Weighted clusters for the spin-1/2 ring-exchange model on the bilayer kagome lattice, J = (1, 1), K = 0.5

Spins 1/2 sit on the infinite bilayer kagome lattice. Its 2D cell has six sites (A1 to A6), and A2(0,1) is A2 shifted by (0,1) cells. Each cell's 15 bonds form two symmetry classes:
class 1, J₁ = 1: A1–A2, A1–A2(0,1), A1–A3, A1–A3(−1,1), A2–A3, A2–A3(−1,0), A4–A5, A4–A5(−1,1), A4–A6, A4–A6(0,1), A5–A6, A5–A6(1,0) (in a layer, making separate nets)
class 2, J₂ = 1: A1–A4, A2–A6, A3–A5 (rungs, making dimers)
H = Σ J Sᵢ·Sⱼ + K Σ R counts each bond once, with K = 0.5 and ħ = 1. Each cell has a term R on the rings A1–A2–A6–A4, A1–A2(0,1)–A6(0,1)–A4, A1–A3(−1,1)–A5(−1,1)–A4, A1–A3–A5–A4, A2–A3(−1,0)–A5(−1,0)–A6 and A2–A3–A5–A6. It is the cyclic permutation of the four spins plus its inverse. Bound the ground-state energy per site, e.

Bounds are rounded outwards (lower ones down, upper ones up). Unless stated otherwise, gaps and percentages come from the printed numbers.

Let c₁, c₂ be the means of ⟨S·S⟩ over each class and r that of ⟨R⟩ over the rings. Then e = 2c₁ + 0.5 c₂ + 0.5 r. One bond has S·S = −3/4, 1/4 at total spin 0, 1, with levels −0.75, 0.25. R lies between −2 and 2. Term by term, e ≥ −(5/2) × 0.75 − 1 = −2.8750.

Any state bounds e from above. These repeat a unit along the given cell vectors, perhaps with commuting or disjoint gates on top, so that interval arithmetic can evaluate them on the infinite lattice.
optimized unit | repeated by | e ≤
six unentangled spins | (1,0) (0,1) | −0.375 + 10⁻⁶
one 16-site and one 8-site cluster | (2,−4) (1,0) | −0.7463
one 16-site and one 8-site cluster joined by two 4-site and four 3-site gates | (2,0) (0,2) | −0.7787

For Anderson's cluster bound, spread one cell's total couplings, 12 for c₁, 3 for c₂ and 3 for r, over the matching terms in a cluster, to make an operator W. Averaged over its symmetry copies, ⟨W⟩ = 6e in the ground state, so e ≥ λ/6 for its lowest eigenvalue λ. The weights can be tuned, and other terms added with weights that cancel over equivalent places, since neither changes that average. These are six of 44 clusters tried with tuned weights, each the best trade-off of bound and simplicity in its size range, except IV, picked as a weaker contrast:
I, a class-1 triangle with three of its nine neighbours: A1, A2, A3, A4, A5, A6
II, a square with four of its ten neighbours: A1, A2, A6, A4, A3, A5, A3(−1,1), A5(−1,1)
III, a class-2 bond with its eight neighbours: A1, A4, A2, A3, A5, A6, A2(0,1), A6(0,1), A3(−1,1), A5(−1,1)
IV, a class-1 hexagon with six of its twelve neighbours: A1, A3, A2(1,0), A1(1,0), A3(0,1), A2(0,1), A4, A5, A4(1,0), A5(0,1), A6(1,0), A6(0,1)
V, a square with nine of its ten neighbours: A1, A2, A6, A4, A3, A5, A3(−1,1), A5(−1,1), A2(0,1), A6(0,1), A3(−1,0), A5(−1,0), A1(0,−1)
VI, a square with its ten neighbours: A1, A2, A6, A4, A3, A5, A3(−1,0), A5(−1,0), A3(−1,1), A5(−1,1), A1(0,−1), A2(0,1), A4(0,−1), A6(0,1)

The table has certified lower bounds on e, with the number of free weights in brackets. The gap is from a row's best bound to the best trial state's energy, relative to 0.9037, that state's depth below the infinite-temperature energy 0.125.
cluster | sites | bonds by class | equal weights | tuned weights | added pair terms | added four-site terms | gap | seconds
I | 6 | 6+3 | −1.2084 | none free | none free | none free | 48% | <0.1
II | 8 | 8+4 | −1.2286 | −1.1153 (9) | −1.1100 (12) | −1.0680 (48) | 32% | 0.2
III | 10 | 12+5 | −1.1632 | −1.0224 (3) | −1.0218 (4) | −1.0124 (13) | 26% | 0.6
IV | 12 | 12+6 | −1.2975 | none free | none free | none free | 57% | <0.1
V | 13 | 16+6 | −1.1605 | −1.0043 (26) | −0.9918 (71) | not run | 24% | 6
VI | 14 | 18+7 | −1.1229 | −0.9852 (11) | −0.9731 (19) | not run | 22% | 2
On VI, tuned weights close 40% of the gap from −1.1229 and added pair terms 3.5%. The 10 sites of III beat the 12 of IV by 0.2851.

Number the sites of VI from 1 to 14. Each row's terms share its weight evenly.
for | terms | equal weight | mean in a ground state of that W | tuned weight
c₁ | 1–2, 3–4 | 4/3 | −0.257 | 3.11
c₁ | 1–5, 2–5, 3–6, 4–6 | 8/3 | −0.182 | 2.31
c₁ | 1–9, 2–7, 3–8, 4–10 | 8/3 | −0.208 | 2.87
c₁ | 1–12, 2–11, 3–13, 4–14 | 8/3 | −0.208 | 2.88
c₁ | 7–11, 8–13, 9–12, 10–14 | 8/3 | −0.250 | 0.83
c₂ | 1–4, 2–3 | 6/7 | 0.075 | 1.97
c₂ | 5–6 | 3/7 | −0.507 | −0.05
c₂ | 7–8, 9–10 | 6/7 | −0.223 | 0.54
c₂ | 11–13, 12–14 | 6/7 | −0.223 | 0.54
r | 1–2–3–4 | 1/3 | −0.644 | 0.76
r | 1–5–6–4, 2–5–6–3 | 2/3 | −1.410 | 0.67
r | 1–9–10–4, 2–7–8–3 | 2/3 | −0.885 | 0.7
r | 1–12–14–4, 11–2–3–13 | 2/3 | −0.885 | 0.7
r | 11–7–8–13, 12–9–10–14 | 2/3 | −1.894 | 0.17
Equal weights let r be −1.894 on 11–7–8–13 but −0.644 on the equivalent 1–2–3–4. Tuning gives these two terms the weights 0.085 and 0.76, and both means become −1.050 in a mixture of the tuned W's lowest states. For total Sᶻ = 0, 1, 2, 3, 4, W's lowest levels are −5.9132, −5.9132, −5.7529, −5.4087, −4.8377, and no other sector goes below the least of them. With these rounded weights, interval Cholesky factorization proves W ≥ −5.9133, so e ≥ −0.9856. The table's −0.9852 comes from a separate certificate, with the weights tuned to seven decimals.

That optimum still tells apart operators that the lattice makes equivalent. Added terms equalize the sets (a), (b) and (c) in turn, each the best of up to four tried, using six of the eight further free weights.
set | added terms | mean just before its turn | weight
(a) | S·S on 1–13, 2–14, 3–12, 4–11 | −0.008 | 0.56
(a) | S·S on 5–8, 5–10, 6–7, 6–9 | −0.083 | −0.56
(b) | S·S on 1–8, 2–10, 3–9, 4–7 | −0.020 | 0.56
(b) | S·S on 5–13, 5–14, 6–11, 6–12 | −0.108 | −0.56
(c) | S·S on 1–3, 2–4 | 0.011 | 0.31
(c) | S·S on 1–6, 2–6, 3–5, 4–5 | −0.001 | 0.16
(c) | S·S on 1–10, 2–8, 3–7, 4–9 | 0.009 | −0.04
(c) | S·S on 1–14, 2–13, 3–11, 4–12 | 0.009 | −0.04
(c) | S·S on 7–13, 8–11, 9–14, 10–12 | −0.050 | −0.39
The 14 earlier weights are now 2.63, 3.14, 2.99, 2.99, 0.25, 1.98, 0.08, 0.47, 0.47, 0.73, 0.72, 0.71, 0.71, 0.13. With this rounding, W ≥ −5.8398, so e ≥ −0.9733, a gain of 0.0123. With unrounded weights, the three steps bring 38%, 42% and 20% of the gain. The table's −0.9731 comes from a separate certificate, with all 19 free weights tuned to seven decimals.

The best lower bound is the table's entry for VI with added pair terms, whose certificate isn't printed. So −0.9731 ≤ e ≤ −0.7787, which is 0.4037 to 0.5981 below the unentangled state's −0.375. Diagonalizing 18 sites with periods (1,1) (1,−2) gives an uncertified −0.8655.
uncertified mean | optimum of cluster VI | best trial state | difference × coefficient in e
c₁ | −0.1894 | −0.1459 | 0.0870
c₂ | −0.1436 | −0.1674 | −0.0119
r | −1.0448 | −0.8067 | 0.1191
The last column adds up to 0.1942, which differs from cluster VI's gap of 0.1944 owing to rounding.

Retuning cluster V, without added terms, at other values of K gives these bounds, beside its uncertified means:
K | e ≥ | c₁ | c₂ | r
−0.1 | −0.7333 | −0.18 | −0.55 | 1.06
0.1 | −0.6114 | −0.22 | −0.20 | −0.75
0.3 | −0.7953 | −0.20 | −0.17 | −1.01
0.7 | −1.2216 | −0.19 | −0.15 | −1.10
0.9 | −1.4429 | −0.18 | −0.15 | −1.11
1.3 | −1.8913 | −0.18 | −0.15 | −1.13
Used as a trial state at another K, the original ground state has energy e + (r)(K − 0.5), which can't be below that row's bound. Since e ≤ −0.7787, K = 1.3 gives r ≥ (−1.8913 + 0.7787)/0.8 ≥ −1.391 and K = 0.1 gives r ≤ (−0.6114 + 0.7787)/(−0.4) ≤ −0.418.